Extending a lower bound as orbitals are added: one C=C bond and one C–H σ bond of allyl alcohol with its H5–C1–C2–C3 dihedral at 180°

Allyl alcohol (C₃H₆O, SMILES C=CCO, with its heavy atoms numbered from the left), with its H5–C1–C2–C3 dihedral at 180°. Bond lengths in Å: C1–C2 1.32; C2–H7 1.08. We keep 6 electrons in 6 localized RHF/6-31G* orbitals, and freeze the other 26. Filled in the mean field: 1 = σ(C1–C2), 2 = σ(C2–H7), 3 = π(C1–C2). Empty: 4 = π*(C1–C2), 5 = σ*(C2–H7), 6 = σ*(C1–C2).

Let a_p and b_p remove an up and a down electron from orbital p, and E_pq = a_p†a_q + b_p†b_q. Then H = Σ h_pq E_pq + ½ Σ (pq|rs) (E_pq E_rs − δ_qr E_ps) is defined by these rounded integrals, with h_pq = h_qp and (pq|rs) = (qp|rs) = (rs|pq). Any others are set to zero. That can drop small repulsion integrals, apart from their mean field, which we add to h. With that and the rounding, this H is only a model of the active space. Energies are in millihartree.
h11 = −3440, h22 = −2914, h33 = −2531, h44 = −2316, h55 = −2033, h66 = −2103, h12 = −128, h15 = −31, h16 = 163, h23 = −1, h25 = −339, h26 = 71, h34 = 213, h46 = 3, h56 = 54
(11|11) = 773, (11|22) = 411, (11|33) = 523, (11|44) = 521, (11|55) = 430, (11|66) = 689, (22|22) = 699, (22|33) = 367, (22|44) = 402, (22|55) = 648, (22|66) = 424, (33|33) = 456, (33|44) = 465, (33|55) = 370, (33|66) = 502, (44|44) = 502, (44|55) = 406, (44|66) = 528, (55|55) = 652, (55|66) = 441, (66|66) = 671
(12|12) = 14, (13|13) = 68, (14|14) = 24, (15|15) = 20, (16|16) = 143, (23|23) = 16, (24|24) = 25, (25|25) = 158, (26|26) = 20, (34|34) = 134, (35|35) = 11, (36|36) = 28, (45|45) = 19, (46|46) = 41, (56|56) = 23
(11|15) = −9, (11|16) = −4, (11|25) = 105, (11|26) = −30, (11|34) = −5, (22|12) = 23, (22|15) = 28, (22|16) = −85, (22|25) = 7, (22|26) = 3, (22|34) = −111, (22|56) = −7, (33|12) = 3, (33|25) = 74, (33|26) = −16, (44|12) = 3, (44|16) = −8, (44|25) = 91, (44|26) = −12, (44|34) = −10, (44|56) = 5, (55|12) = 16, (55|15) = 20, (55|16) = −94, (55|26) = 5, (55|34) = −110, (66|15) = −7, (66|16) = −3, (66|25) = 110, (66|26) = −22, (66|34) = −4, (66|56) = 7
(12|15) = 15, (12|16) = −12, (12|25) = 7, (12|26) = −11, (12|34) = −10, (12|56) = −14, (13|23) = 11, (13|24) = −18, (13|35) = 8, (13|45) = −13, (13|46) = 48, (14|23) = −8, (14|24) = 8, (14|35) = −6, (14|36) = 26, (14|45) = 8, (15|16) = −3, (15|26) = −12, (15|34) = −6, (15|56) = −19, (16|25) = −39, (16|26) = −8, (16|34) = 105, (16|56) = −8, (23|24) = −19, (23|35) = 12, (23|36) = −7, (23|45) = −15, (23|46) = 8, (24|35) = −14, (24|36) = 6, (24|45) = 20, (24|46) = −13, (25|26) = −4, (25|34) = −38, (25|56) = 10, (26|34) = −10, (26|56) = 17, (34|56) = −7, (35|36) = −6, (35|45) = −14, (35|46) = 6, (36|45) = 6, (45|46) = −10

We have numbered the empty orbitals roughly in order of falling occupation, from a preliminary diagonalization of the whole active space. We begin with orbitals 1 to 5, dropping every term of H that has another, and then bring back orbital 6. H, E₀, the operators and the sums over orbitals always refer to the orbitals kept so far.

E₀ is the lowest energy of this finite-basis H for 6 electrons with total spin 0. ⟨H⟩ is linear in the moments γ_pq = ⟨E_pq⟩ and Γ(pq|rs) = ⟨E_pq E_rs⟩ − δ_qr γ_ps, the spin-free one- and two-electron reduced density matrices (RDMs). As H is real, we can take the state to be real, with γ_pq = γ_qp and Γ(pq|rs) = Γ(rs|pq) = Γ(qp|sr). Minimizing ⟨H⟩ over all values of the moments that meet a chosen set of necessary conditions is a semidefinite program, and gives a lower bound (the variational 2-RDM method, or bootstrap).

Our operators are the excitations E_pq, the triplet excitations M_pq = √6 b_p†a_q, the singlet pairs S_pq = b_q a_p + b_p a_q, the triplet pairs T_pq = √6 a_q a_p, the hole pairs S† and T†, and c_p = √2 a_p and c†. The square roots only clear fractions. Averaging a state over all directions of its spin leaves γ and Γ unchanged, so we always do so, for trial states too. Then γ and Γ determine the averages of our operators' products. Normal ordering gives
⟨E_pq†E_rs⟩ = δ_pr γ_qs + Γ(qp|rs)
⟨M_pq†M_rs⟩ = 3δ_pr γ_qs − Γ(qp|rs) − 2Γ(qs|rp)
⟨S_pq†S_rs⟩ = Γ(pr|qs) + Γ(ps|qr)

The N-representability conditions that we impose are:
- Sum rules, two for the number of electrons and one for the total spin: Σ γ_pp = 6, Σ_r Γ(pq|rr) = 5γ_pq and Σ_r Γ(pr|rq) = −γ_pq.
- Box bounds: 0 ≤ γ_pp ≤ 2, 0 ≤ Γ(pp|qq) ≤ 4, and any other γ is within ±1 and Γ within ±2.
- ⟨A†A⟩ ≥ 0 for each single operator A above.
- The square O†O has ⟨O†O⟩ ≥ 0 for every real combination O of the operators in a chosen basis, so that their moment matrix ⟨A†B⟩ is positive semidefinite. It has a block for each type of operator, and the constant 1 counts as type E. Complete blocks give the P (S, T), Q (S†, T†) and G (E, M) conditions.

This H is small enough to diagonalize, so we do that first. To make a trial state, we take the main kets of the exact lowest state, and optimize and round their amplitudes. This trial state, which we don't normalize, gives an upper bound. In its kets, pq creates the singlet pair a_p†b_q† + a_q†b_p†, and pp creates a_p†b_p†.
ψ = 200|11 22 33⟩ − 38|11 22 44⟩ − 17|11 33 55⟩ − 4|11 23 45⟩ − 3|11 33 44⟩ + 3|11 44 55⟩ + |11 25 34⟩
Its energy is U ≈ −10875.801, and its correlation energy, counted from its first ket, is 42. The orbitals hold 2.00, 1.98, 1.93, 0.07 and 0.02 electrons. By the gap we mean U minus the lower bound, and by a gain or loss a rise or fall of the lower bound. We also solve with complete blocks beforehand, and use that bound and E₀ to judge our progress and decide when to stop.

We start with the operators that come nearest to annihilating ψ, those whose ⟨A†A⟩ in ψ is under 0.7 times its average over all states with this number and spin:
Block E: all but the constant, E11, E22, E33, E41, E42, E43, E51, E52 and E53
Block M: all but M41, M42, M43, M51, M52 and M53
Block S: all but S11, S12, S13, S22, S23 and S33
Block S†: all but S44†, S45† and S55†
Block T: all but T12, T13 and T23
Block T†: all but T45†
Block c: c4, c5
Block c†: c1†, c2†, c3†
The bound is then −11870.

At each step we look for single operators or small groups that would rule out the current minimizer, and shortlist them, mainly by cheap estimates that use ψ. We try each candidate by solving again, and keep the one that raises the bound most per operator. Those that we show or work through are picked afterwards: the winner, and a sample that favours large gains and violations. Choices are made before rounding, and ties or very near ties are broken arbitrarily. Gains, losses and computed bounds follow from the rounded gaps, so a very small gain or loss shows as zero. Moments, matrix entries, weights and other diagnostics are each rounded from unrounded values, so they can disagree in the last digits, or show as zero when small. Numbers are computed in floating point unless they are called proved. Proved bounds are rounded outwards, and the windows between them come from the printed numbers, as do percentages. By the minimizer we mean the optimal moments, taken near their analytic centre if they aren't unique.

In tables, O combines the new operators, and perhaps some already in the basis, so that its square has a negative average at the minimizer.

Steps 1 to 9, showing only what we keep:
step | gap | add | O | ⟨O†O⟩ | in ψ | gain
1 | 994 | E52 | E25 − E34 + E52 | −6.0 | 1.6 | 438
2 | 556 | S44† | S12† + S22† + S44† | −12 | 3.8 | 348
3 | 208.4 | M53 | M14 + 0.6 M53 | −5.2 | 2.1 | 123.3
4 | 85.1 | S55† | S11† + 0.6 S55† | −3.4 | 1.4 | 52.0
5 | 33.1 | E43 | E15 + 0.4 E43 | −0.49 | 0.31 | 14.7
6 | 18.41 | S45† | S23† − 0.3 S45† | −0.25 | 0.12 | 11.23
7 | 7.18 | S33 | S44 + 0.7 S34 + 0.2 S33 | −0.048 | 0.0023 | 1.94
8 | 5.24 | S22 | S55 − 0.6 S25 + 0.1 S22 | −0.017 | 0.0015 | 0.75
9 | 4.49 | M43, M52 | M25 − M34 + 0.2 M43 − 0.2 M52 | −0.18 | 0.057 | 1.67

With 10 operators added, the gap is 2.819. We stop here, and accept this gap against the 2.084 that complete blocks would leave. We try removing each operator in turn, and drop 37 that add little. We keep these, with a gap of 2.938:
Block E: E13, E14, E15, E23, E25, E32, E34, E43, E44, E45, E52, E54, E55
Block M: M12, M15, M21, M25, M33, M34, M43, M44, M52, M55
Block S: S22, S25, S33, S34, S44, S55
Block S†: all but S24† and S35†
Block T†: all but T23† and T45†

The sum-of-squares certificate for the conditions that we chose, rounded to rational numbers and verified in exact arithmetic, proves E₀ ≥ −10878.740.

With the trial state, we have proved −10878.740 ≤ E₀ ≤ −10875.801, a window of 2.939, or 7.0% of ψ's correlation energy. Our earlier diagonalization gave E₀ ≈ −10876.300, so the lower bound is off by 2.440 and the upper by 0.499.

Now bring back orbital 6, σ*(C1–C2). That can lower E₀, so the last lower bound need not hold.

As before, we first diagonalize H, solve with complete blocks, and make a trial state:
ψ = 200|11 22 33⟩ − 34|11 22 44⟩ − 17|11 33 55⟩ − 10|22 33 66⟩ + 5|13 22 46⟩ − 5|16 22 34⟩ − 4|11 23 45⟩ − 3|11 22 66⟩ − 3|11 33 44⟩ + 3|11 44 55⟩ + 3|16 25 33⟩ + 3|22 44 66⟩ + 2|11 26 34⟩ + 2|15 26 33⟩ − 2|22 33 44⟩ − |13 22 45⟩ − |16 25 44⟩ + |16 34 55⟩ − |22 33 55⟩
Its energy is U ≈ −10898.945, and its correlation energy, counted from its first ket, is 65. The orbitals hold 1.99, 1.98, 1.93, 0.07, 0.02 and 0.01 electrons.

With the basis that we have, the bound is −16509.

The dual solution is a certificate: it writes ⟨H⟩ as the bound plus nonnegative terms, such as weighted squares. A term's slack is its value in ψ, so the slacks add up to the gap and show where the bound, or ψ, falls short. In a tight certificate, an operator's square can therefore have a large weight only if the operator nearly annihilates ψ. A certificate's split into squares isn't unique, so squares that we quote in different places can come from different splits.

No operator in the basis acts on the new orbital yet. So for as long as box bounds account for over 30% of the gap, we try whole classes of operators that do, and keep the class that gains most per operator if it closes at least a fifth of the gap. The gap is 5610.
Slack in each block or other part of the certificate, leaving out any that rounds to zero: box bounds 5584, single operators 7, E 3, M 6, S 1, S† 6, T† 3.
Terms with most slack, taking at most one from each block: 210(2 + Γ(16|43)) has 427; 198(2 + Γ(34|66)) has 396; 210(2 + Γ(16|34)) has 389.
The off-diagonal moments that lower the minimizer's energy most, relative to ψ, are Γ(22|34) = 2 (0.00 in ψ; coefficient −222 in ⟨H⟩, counting every term with this moment), Γ(25|66) = −2 (0.00 in ψ; coefficient 220 in ⟨H⟩) and Γ(16|43) = −2 (0.03 in ψ; coefficient 210 in ⟨H⟩).
add | gain
E16, E26, E36, E46, E56 | 2707
E16, E26, E36, E46, E56, E61, E62, E63, E64, E65, E66 | 4487
E61, E62, E63, E64, E65 | 2279
M16, M26, M36, M46, M56 | 2551
M16, M26, M36, M46, M56, M61, M62, M63, M64, M65, M66 | 3899
M61, M62, M63, M64, M65 | 2011
S16, S26, S36, S46, S56, S66 | 1752
S16†, S26†, S36†, S46†, S56†, S66† | 3074
T16, T26, T36, T46, T56 | 135
T16†, T26†, T36†, T46†, T56† | 524
We keep E16, E26, E36, E46 and E56.

The gap is 2903.
Slack by part: box bounds 2849, single operators 3, E 36, M 3, S 2, S† 7, T† 3.
Off the diagonal, the energy is lowered most by Γ(22|34) = 2 (0.00 in ψ; coefficient −222 in ⟨H⟩), Γ(16|22) = 2 (0.00 in ψ; coefficient −170 in ⟨H⟩), Γ(16|16) = −2 (−0.10 in ψ; coefficient 143 in ⟨H⟩) and γ16 = −0.79 (0.00 in ψ; coefficient 326 in ⟨H⟩).
add | gain
E61, E62, E63, E64, E65 | 1231
E61, E62, E63, E64, E65, E66 | 1780
M16, M26, M36, M46, M56 | 1801
M16, M26, M36, M46, M56, M61, M62, M63, M64, M65, M66 | 2525
M61, M62, M63, M64, M65 | 1120
S16, S26, S36, S46, S56, S66 | 1346
S16†, S26†, S36†, S46†, S56†, S66† | 2199
T16, T26, T36, T46, T56 | 378
T16†, T26†, T36†, T46†, T56† | 753
We keep S16†, S26†, S36†, S46†, S56† and S66†.

The gap is 704.
Terms with most slack: 101(2 − Γ(13|36)) has 202; the square of S16† + 0.43 S11† + 0.39 S66† + 0.26 S44† + … with weight 113 has 112; 46(2 + Γ(16|33)) has 92.
Off the diagonal, the energy is lowered most by Γ(16|22) = 1.94 (0.00 in ψ; coefficient −170 in ⟨H⟩), Γ(22|34) = 0.67 (0.00 in ψ; coefficient −222 in ⟨H⟩), γ34 = −0.34 (0.00 in ψ; coefficient 426 in ⟨H⟩) and γ56 = −0.65 (0.00 in ψ; coefficient 108 in ⟨H⟩).
add | gain
E61, E62, E63, E64, E65 | 365
E61, E62, E63, E64, E65, E66 | 563
M16, M26, M36, M46, M56 | 559
M16, M26, M36, M46, M56, M61, M62, M63, M64, M65, M66 | 639
M61, M62, M63, M64, M65 | 135
S16, S26, S36, S46, S56, S66 | 319
T16, T26, T36, T46, T56 | 128
T16†, T26†, T36†, T46†, T56† | 320
We keep M16, M26, M36, M46 and M56.

Steps 1 to 4, showing only what we keep:
step | gap | add | O | ⟨O†O⟩ | in ψ | gain
1 | 144.7 | S66 | S44 + S66 | −6.7 | 0.15 | 66.2
2 | 78.5 | E61 | E16 + 0.8 E34 + 0.4 E61 + 0.3 E43 | −0.23 | 0.19 | 26.4
3 | 52.1 | E22, E33 | E34 − 0.7 E22 + 0.7 E33 + 0.2 E43 | −0.31 | 0.087 | 22.3
4 | 29.83 | 1 | E34 − 0.7 E22 − 0.7 E55 + 0.2 E43 + 0.1 E61 + 1.4 | −0.042 | 0.0073 | 5.68

If a square averages to −v at the minimizer, forcing it up to zero should raise the bound by about kv²/2, where k is its stiffness. A new operator often gains more than that, since it allows other squares too. One extra solve gives the stiffness of every square: 1/k = gᵀ(∇²Φ)⁻¹g, where g is the gradient of that average with respect to the independent moments, and Φ = −μ Σ log det is the interior-point solver's barrier, summed over the blocks and scalar inequalities, at the central path's point with μ = gap/200.

Step 5. The gap is 24.15. We try 29 candidates, and show 9.
Slack by part: single operators 1.2, E 7.3, M 3.7, S 0.5, S† 10.0, T† 1.5.
(a) The minimizer has Γ(24|64) = 0.091 (0.00 in ψ; coefficient −26 in ⟨H⟩), γ44 = 0.07, γ66 = 0.02, Γ(22|44) = 0.13, Γ(24|42) = −0.07, Γ(44|66) = 0.03 and Γ(46|64) = −0.01. For O = M24 + M46,
⟨O†O⟩ = [3γ44 − 2Γ(22|44) − Γ(24|42)] + [3γ66 − 2Γ(44|66) − Γ(46|64)] − 6Γ(24|64) = 0.02 + 0.01 − 0.55 = −0.52, against 0.028 in ψ.
Adding M24 would give the enlarged matrix the lowest eigenvalue −0.25, whose eigenvector's square has stiffness 35, which suggests a gain of 1.1. It gains 1.05.
(b) The minimizer has Γ(13|46) = −0.057 (−0.033 in ψ; coefficient 96 in ⟨H⟩), Γ(46|64) = −0.011 (0.003 in ψ; coefficient 41 in ⟨H⟩), γ11 = 1.98, γ66 = 0.025 and Γ(13|31) = −1.91. For O = E46 + 0.7 E31,
⟨O†O⟩ = [γ66 + Γ(46|64)] + 0.49[γ11 + Γ(13|31)] + 1.4Γ(13|46) = 0.014 + 0.034 − 0.080 = −0.032, against 0.0050 in ψ.
Adding E31 would give eigenvalue −0.030 and stiffness 250, so we expect 0.11. It gains 2.60.
Gains from other candidates: E24 → 1.51; M22 → 2.03; M61 → 2.43; S56 → 1.43; T14 and T36 → 1.55; T15 and T26 → 0.17; T16 and T26 → 0.94.
We keep E31, which moves an electron from σ(C1–C2) to π(C1–C2). Since E31 puts an electron into the nearly full π(C1–C2), it nearly annihilates ψ, and its square averages to only 0.069 there. The new certificate has E31 in the square of E46 + 0.61 E31 + 0.13 E13 − 0.09 E45 + …, with weight 118, and its cross terms with E31 supply 18 of the coefficient 68 of Γ(13|13) in ⟨H⟩.

Step 6. The gap is 21.55. We try 31 candidates, and show 10.
Terms with most slack: the square of E16 − 0.43 E25 + 0.39 E34 − 0.33 E26 + … with weight 277 has 3.2; the square of S34† − 0.84 S25† − 0.8 S12† + 0.74 S26† + … with weight 37 has 2.6; the square of M12 + 0.89 M21 + 0.62 M34 + 0.57 M33 + … with weight 16 has 1.5.
(a) The minimizer has Γ(16|16) = −0.18 (−0.10 in ψ; coefficient 143 in ⟨H⟩) and Γ(14|36) = −0.032 (0.001 in ψ; coefficient 52 in ⟨H⟩). For A = M16, B = M34, C = M43 and D = M61,
⟨A†A⟩ = 3γ66 − 2Γ(11|66) − Γ(16|61) = 0.034
⟨A†B⟩ = −2Γ(13|46) − Γ(16|43) = 0.034, ⟨B†B⟩ = 3γ44 − 2Γ(33|44) − Γ(34|43) = 0.175
⟨A†C⟩ = −2Γ(14|36) − Γ(16|34) = 0.25, ⟨B†C⟩ = −3Γ(34|34) = 0.94, ⟨C†C⟩ = 3γ33 − 2Γ(33|44) − Γ(34|43) = 5.76
⟨A†D⟩ = −3Γ(16|16) = 0.53, ⟨B†D⟩ = −2Γ(14|36) − Γ(16|34) = 0.25, ⟨C†D⟩ = −2Γ(13|46) − Γ(16|43) = 0.03, ⟨D†D⟩ = 3γ11 − 2Γ(11|66) − Γ(16|61) = 5.90
So O = A + 0.6B − 0.1C − 0.1D has ⟨O†O⟩ = −0.044, against 0.015 in ψ.
Adding M61 would give eigenvalue −0.050 and stiffness 1800, so we expect 2.3. It gains 2.69.
(b) The minimizer has γ22 = 1.974 (1.983 in ψ) and Γ(55|66) = 0.035 (0.001 in ψ). For A = M22 and B = M56,
⟨A†A⟩ = 3γ22 − 3Γ(22|22) = 0
⟨A†B⟩ = −Γ(22|56) − 2Γ(25|62) = −0.014, ⟨B†B⟩ = 3γ66 − 2Γ(55|66) − Γ(56|65) = 0.016
So O = A + 0.6B has ⟨O†O⟩ = −0.011, against 0.021 in ψ.
Adding M22 would give eigenvalue −0.034 and stiffness 1100, so we expect 0.64. It gains 2.18.
(c) The minimizer has Γ(24|64) = 0.075 (0.00 in ψ; coefficient −26 in ⟨H⟩), γ44 = 0.07, γ66 = 0.02, Γ(24|42) = −0.07 and Γ(46|64) = 0.00. For O = E24 − 0.8 E46,
⟨O†O⟩ = [γ44 + Γ(24|42)] + 0.64[γ66 + Γ(46|64)] − 1.6Γ(24|64) = 0.000 + 0.013 − 0.120 = −0.107, against 0.013 in ψ.
Adding E24 would give eigenvalue −0.074 and stiffness 180, so we expect 0.49. It gains 1.40.
Gains from other candidates: E12 → 0.94; E62 → 1.22; E65 → 0.44; M24 → 0.84; M54 → 0.88; T23†, T36† and T46† → 1.23; T36† → 0.63.
We keep M61, which moves an electron from σ(C1–C2) to σ*(C1–C2) and flips its spin. To see why M16 and M61 go together, note that M16|22 33 66⟩ = −M61|11 22 33⟩. These kets have amplitudes −10 and 200 in ψ, so they cancel in M16 − 0.05 M61. Its square averages to 0.0045 in ψ, against 0.020 for M16 alone. The new certificate has M61 in the square of M16 − 0.24 M25 + 0.22 M34 − 0.07 M61 + …, with weight 88, and its cross terms with M61 supply 40 of the coefficient 143 of Γ(16|16) in ⟨H⟩.

Step 7. The gap is 18.86. We try 31 candidates.
Off the diagonal, the energy is lowered most by Γ(16|34) = −0.20 (−0.15 in ψ; coefficient 210 in ⟨H⟩), Γ(15|22) = −0.11 (0.00 in ψ; coefficient 56 in ⟨H⟩) and Γ(25|25) = −0.200 (−0.168 in ψ; coefficient 158 in ⟨H⟩).
As a check, we then solve for each operator not yet in block E, with these gains: E11 → 0.44; E12 → 0.60; E21 → 1.17; E24 → 1.48; E35 → 0.14; E41 → 0.18; E42 → 0.89; E51 → 0.71; E53 → 1.08; E62 → 0.91; E63 → 0.65; E64 → 0.81; E65 → 0.41; E66 → 0.44.
And for each not yet in block M: M11 → 0.33; M13 → 0.00; M14 → 0.00; M22 → 2.07; M23 → 0.01; M24 → 0.80; M31 → 0.01; M32 → 0.02; M35 → 0.00; M41 → 0.00; M42 → 0.00; M45 → 0.00; M51 → 0.27; M53 → 0.00; M54 → 1.03; M62 → 0.09; M63 → 0.00; M64 → 0.07; M65 → 0.24; M66 → 1.35.
The best of these is also the best of our candidates. We keep M22, which flips the spin in σ(C2–H7).

Step 8. The gap is 16.79. We try 31 candidates, and show 7.
Slack by part: single operators 0.3, E 4.8, M 4.1, S 0.9, S† 6.4, T† 0.3.
add | lowest eigenvector of the enlarged matrix | eigenvalue −v | eigenvector's square in ψ | k | kv²/2 | gain
E24 | 0.7 E24 − 0.6 E46 − 0.2 E31 + 0.2 E16 + … | −0.077 | 0.0023 | 40 | 0.12 | 1.60
M24 | 0.7 M24 + 0.7 M46 + 0.05 M16 − 0.04 M21 + … | −0.22 | 0.014 | 1.1 | 0.03 | 1.03
M54 | 0.8 M36 − 0.6 M54 − 0.07 M33 + 0.06 M44 + … | −0.20 | 0.087 | 38 | 0.76 | 0.74
M65 | 0.7 M16 + 0.6 M65 + 0.1 M56 − 0.1 M34 + … | −0.083 | 0.022 | 21 | 0.07 | 0.41
S56 | 0.7 S56 + 0.7 S34 − 0.1 S44 − 0.03 S33 + … | −0.15 | 0.007 | 190 | 2.1 | 1.44
T16, T34 | 0.7 T34 + 0.7 T16 | −0.0078 | 0.0037 | 4200 | 0.13 | 0.23
T34, T56 | 0.8 T34 + 0.7 T56 | −0.11 | 0.005 | 130 | 0.79 | 0.76
We keep E24, which moves an electron from π*(C1–C2) to σ(C2–H7). Since E24 puts an electron into the nearly full σ(C2–H7), it nearly annihilates ψ, and its square averages to only 0.0020 there. The new certificate has E24 in the square of E36 − 0.82 E24 + 0.56 E45 + 0.48 E23 + …, with weight 29, and its cross terms with E24 supply −23 of the coefficient −38 of Γ(23|42) in ⟨H⟩.

Step 9. The gap is 15.19. We try 29 candidates, and show 9.
add | eigenvector | −v | in ψ | k | kv²/2 | gain
E21 | 0.6 E21 − 0.6 E34 − 0.5 E56 − 0.2 E55 + … | −0.022 | 0.0067 | 1600 | 0.39 | 0.74
E35, E64 | 0.7 E35 + 0.6 E64 − 0.3 E56 + 0.2 E13 + … | −0.15 | 0.022 | 2.3 | 0.03 | 2.15
E53 | 0.7 E46 + 0.4 E31 − 0.4 E14 + 0.09 E53 + … | −0.016 | 0.015 | 2000 | 0.26 | 1.10
E65 | 0.7 E65 − 0.6 E46 − 0.3 E16 − 0.2 E31 + … | −0.066 | 0.010 | 0.46 | <0.01 | 0.21
M54 | 0.8 M36 − 0.6 M54 − 0.08 M46 − 0.07 M33 + … | −0.23 | 0.086 | 41 | 1.1 | 0.91
M65 | 0.7 M65 + 0.6 M46 + 0.3 M16 − 0.08 M34 + … | −0.19 | 0.033 | 0.044 | <0.01 | 0.30
S16 | 0.7 S55 − 0.5 S16 − 0.3 S25 − 0.3 S34 + … | −0.0054 | 0.0043 | 3600 | 0.05 | 0.07
S56 | 0.7 S56 + 0.7 S34 − 0.1 S44 + 0.03 S66 + … | −0.15 | 0.007 | 200 | 2.3 | 1.57
T34, T56 | 0.7 T34 + 0.7 T56 | −0.15 | 0.004 | 130 | 1.5 | 1.14
We keep S56, which takes a singlet pair from σ*(C2–H7) and σ*(C1–C2).

Step 10. The gap is 13.62. We try 29 candidates, and show 7.
Off the diagonal, the energy is lowered most by Γ(16|34) = −0.19 (−0.15 in ψ; coefficient 210 in ⟨H⟩), γ34 = −0.012 (0.000 in ψ; coefficient 426 in ⟨H⟩) and Γ(25|25) = −0.194 (−0.168 in ψ; coefficient 158 in ⟨H⟩).
add | eigenvector | −v | in ψ | k | kv²/2 | gain
E21 | 0.6 E21 − 0.5 E34 − 0.5 E56 − 0.2 E55 + … | −0.017 | 0.0059 | 1500 | 0.22 | 0.67
E62 | 0.9 E34 + 0.3 E16 + 0.2 E56 − 0.06 E62 + … | −0.0073 | 0.0074 | 8800 | 0.23 | 0.78
M11 | 0.6 M11 + 0.4 M33 + 0.4 M21 + 0.3 M12 + … | −0.018 | 0.020 | 2100 | 0.34 | 0.69
M64 | 0.8 M56 + 0.6 M64 + 0.2 M46 − 0.06 M21 + … | −0.13 | 0.082 | 0.031 | <0.01 | 0.00
M65 | 0.7 M65 + 0.6 M46 + 0.4 M16 − 0.05 M34 + … | −0.21 | 0.032 | 0.034 | <0.01 | 0.30
S11 | 0.8 S66 + 0.5 S44 + 0.2 S55 + 0.07 S11 + … | −0.020 | 0.011 | 4800 | 1.0 | 0.82
T16† | 0.7 T16† + 0.7 T34† − 0.2 T15† − 0.1 T12† + … | −0.013 | 0.0035 | 5100 | 0.43 | 0.65
We keep S11, which takes a singlet pair from σ(C1–C2). Note that S66|22 33 66⟩ = S11|11 22 33⟩. These kets have amplitudes −10 and 200 in ψ, so they cancel in S66 + 0.05 S11. Its square averages to 0.0011 in ψ, against 0.011 for S66 alone. The new certificate has S11 in the square of S66 + 0.4 S44 + 0.27 S55 + 0.07 S11 + …, with weight 41, and its cross terms with S11 supply 4.7 of the coefficient 24 of Γ(14|14) in ⟨H⟩.

Step 11. The gap is 12.80. We try 29 candidates, and show 7.
Terms with most slack: the square of M22 + 0.95 M33 + 0.74 M12 + 0.72 M55 + … with weight 53 has 1.9; the square of E16 − 0.54 E25 + 0.34 E34 − 0.3 E26 + … with weight 325 has 1.5; the square of S16† + 0.97 S34† + 0.87 S26† − 0.87 S25† + … with weight 37 has 1.5.
(a) The minimizer has Γ(46|56) = 0.048 (0.00 in ψ; coefficient 0 in ⟨H⟩), Γ(44|55) = 0.01, Γ(45|54) = 0.00 and Γ(66|66) = 0.01. For O = S45 − 0.9 S66,
⟨O†O⟩ = [Γ(44|55) + Γ(45|54)] + 1.62Γ(66|66) − 3.6Γ(46|56) = 0.010 + 0.016 − 0.173 = −0.147, against 0.013 in ψ.
Adding S45 would give eigenvalue −0.092 and stiffness 0.060, so we expect less than 0.01. It gains 0.00. The new minimizer satisfies this square mainly by moving Γ(46|56) from 0.048 to 0.000.
(b) The minimizer has Γ(15|25) = 0.05 (0.00 in ψ; coefficient 0 in ⟨H⟩) and Γ(25|25) = −0.194 (−0.168 in ψ; coefficient 158 in ⟨H⟩). For A = S55, B = S56, C = S22 and D = S12,
⟨A†A⟩ = 2Γ(55|55) = 0.0408
⟨A†B⟩ = 2Γ(55|56) = −0.0055, ⟨B†B⟩ = Γ(55|66) + Γ(56|65) = 0.007
⟨A†C⟩ = 2Γ(25|25) = −0.388, ⟨B†C⟩ = 2Γ(25|26) = 0.038, ⟨C†C⟩ = 2Γ(22|22) = 3.95
⟨A†D⟩ = 2Γ(15|25) = 0.098, ⟨B†D⟩ = Γ(15|26) + Γ(16|25) = 0.078, ⟨C†D⟩ = 2Γ(12|22) = 0.00, ⟨D†D⟩ = Γ(11|22) + Γ(12|21) = 1.97
So O = A + 0.6B + 0.1C − 0.08D has ⟨O†O⟩ = −0.0074, against 0.010 in ψ.
Adding S12 would give eigenvalue −0.013 and stiffness 3300, so we expect 0.28. It gains 0.29.
Gains from other candidates: E62 → 0.91; M11 → 0.92; M65 → 0.28; M66 → 0.92; T16† → 0.59.
We keep M11, which flips the spin in σ(C1–C2).

Step 12. The gap is 11.88. We try 29 candidates, and show 9.
Slack by part: single operators 0.4, E 4.1, M 3.7, S 0.7, S† 2.7, T† 0.3.
add | eigenvector | −v | in ψ | k | kv²/2 | gain
E21 | 0.6 E21 − 0.6 E56 − 0.5 E34 − 0.2 E55 + … | −0.016 | 0.0060 | 1700 | 0.22 | 0.77
E51 | 0.9 E25 − 0.2 E15 − 0.2 E55 − 0.03 E51 + … | −0.0017 | 0.0034 | 60000 | 0.09 | 0.39
E62 | 0.8 E34 + 0.4 E16 + 0.2 E25 − 0.05 E62 + … | −0.0050 | 0.0057 | 10000 | 0.13 | 0.72
M65 | 0.7 M16 + 0.7 M65 + 0.2 M46 − 0.1 M34 + … | −0.093 | 0.023 | 0.43 | <0.01 | 0.33
S12 | 0.7 S55 + 0.5 S66 + 0.4 S56 − 0.07 S12 + … | −0.010 | 0.0093 | 6100 | 0.31 | 0.30
S15 | 0.7 S66 − 0.7 S15 − 0.06 S44 + 0.04 S25 + … | −0.062 | 0.010 | 43 | 0.08 | 0.15
S45 | 0.7 S66 − 0.6 S45 − 0.2 S44 + 0.1 S55 + … | −0.019 | 0.0050 | 0.057 | <0.01 | 0.00
T15, T16, T26 | 0.7 T16 − 0.6 T26 + 0.5 T15 | −0.017 | 0.014 | 2700 | 0.39 | 0.47
T16† | 0.7 T16† + 0.6 T34† − 0.2 T25† − 0.2 T15† + … | −0.013 | 0.0027 | 5100 | 0.43 | 0.74
We keep E21, which moves an electron from σ(C1–C2) to σ(C2–H7).

Step 13. The gap is 11.11. We try 30 candidates, and show 6.
add | eigenvector | −v | in ψ | k | kv²/2 | gain
E12 | 0.5 E56 − 0.4 E21 + 0.4 E12 + 0.3 E15 + … | −0.0022 | 0.0060 | 7200 | 0.02 | 0.68
E42 | 0.9 E36 + 0.2 E24 + 0.2 E14 + 0.06 E42 + … | −0.0073 | 0.0066 | 7500 | 0.20 | 0.39
M62 | 0.6 M34 − 0.4 M25 − 0.4 M22 − 0.021 M62 + … | −0.0015 | 0.0089 | 5200 | 0.01 | 0.06
M64 | 0.8 M56 + 0.6 M64 + 0.1 M46 − 0.04 M21 + … | −0.21 | 0.088 | 0.023 | <0.01 | 0.00
M65 | 0.7 M65 + 0.7 M46 + 0.2 M16 + 0.04 M56 + … | −0.28 | 0.034 | 0.023 | <0.01 | 0.24
T16† | 0.7 T16† + 0.6 T34† − 0.2 T15† − 0.2 T25† + … | −0.013 | 0.0030 | 6000 | 0.51 | 0.80
We keep T16†, which puts a triplet pair into σ(C1–C2) and σ*(C1–C2).

With 30 operators added, the gap is 10.31. We stop here to keep the program small. We try removing each operator in turn, and drop 9 that add little. We keep these, with a gap of 10.45:
Block E: all but E11, E12, E35, E41, E42, E51, E53, E62, E63, E64, E65 and E66
Block M: M11, M12, M15, M16, M21, M22, M25, M26, M33, M34, M43, M44, M52, M55, M56, M61
Block S: S11, S22, S25, S33, S34, S44, S55, S56, S66
Block S†: all but S14†, S24†, S35† and S36†
Block T†: T15†, T16†, T25†, T34†

The sum-of-squares certificate for the conditions that we chose, rounded to rational numbers and verified in exact arithmetic, proves E₀ ≥ −10909.40. These are some of its main squares:
weight | operator | slack
485 | E16 + 0.25 E34 − 0.19 E26 + 0.14 E43 + … | 0.8
306 | E55 + 0.92 E22 + 0.43 E33 − 2.7 + … | 0.5
231 | E25 + 0.24 E26 + 0.2 E56 − 0.17 E34 + … | 0.5
92 | M25 − 0.22 M16 + 0.11 M56 − 0.1 M52 + … | 0.3
85 | E34 + 0.34 E44 + 0.33 E33 − 0.49 + … | 0.3
Note that E16|16 22 34⟩ = 2 E43|11 22 33⟩ and E16|13 22 46⟩ = −E43|11 22 33⟩. In ψ, |16 22 34⟩, |13 22 46⟩ and |11 22 33⟩ have amplitudes −5, 5 and 200, so they cancel in E16 + 0.075 E43. Its square averages to 0.0059 in ψ, against 0.017 for E16 alone.

With the trial state, we have proved −10909.40 ≤ E₀ ≤ −10898.94, a window of 10.46, or 16% of ψ's correlation energy. Our earlier diagonalization gave E₀ ≈ −10900.00, so the lower bound is off by 9.40 and the upper by 1.06.

Here is a summary, with the gaps that complete blocks would leave, alone and with the T1 and T2 conditions (⟨O†O + OO†⟩ ≥ 0 for every cubic O):
orbitals | operators kept | gap | with P, Q and G | with T1 and T2 too
5 | 50 | 2.938 | 2.084 | 0.506
6 | 71 | 10.45 | 5.63 | 1.141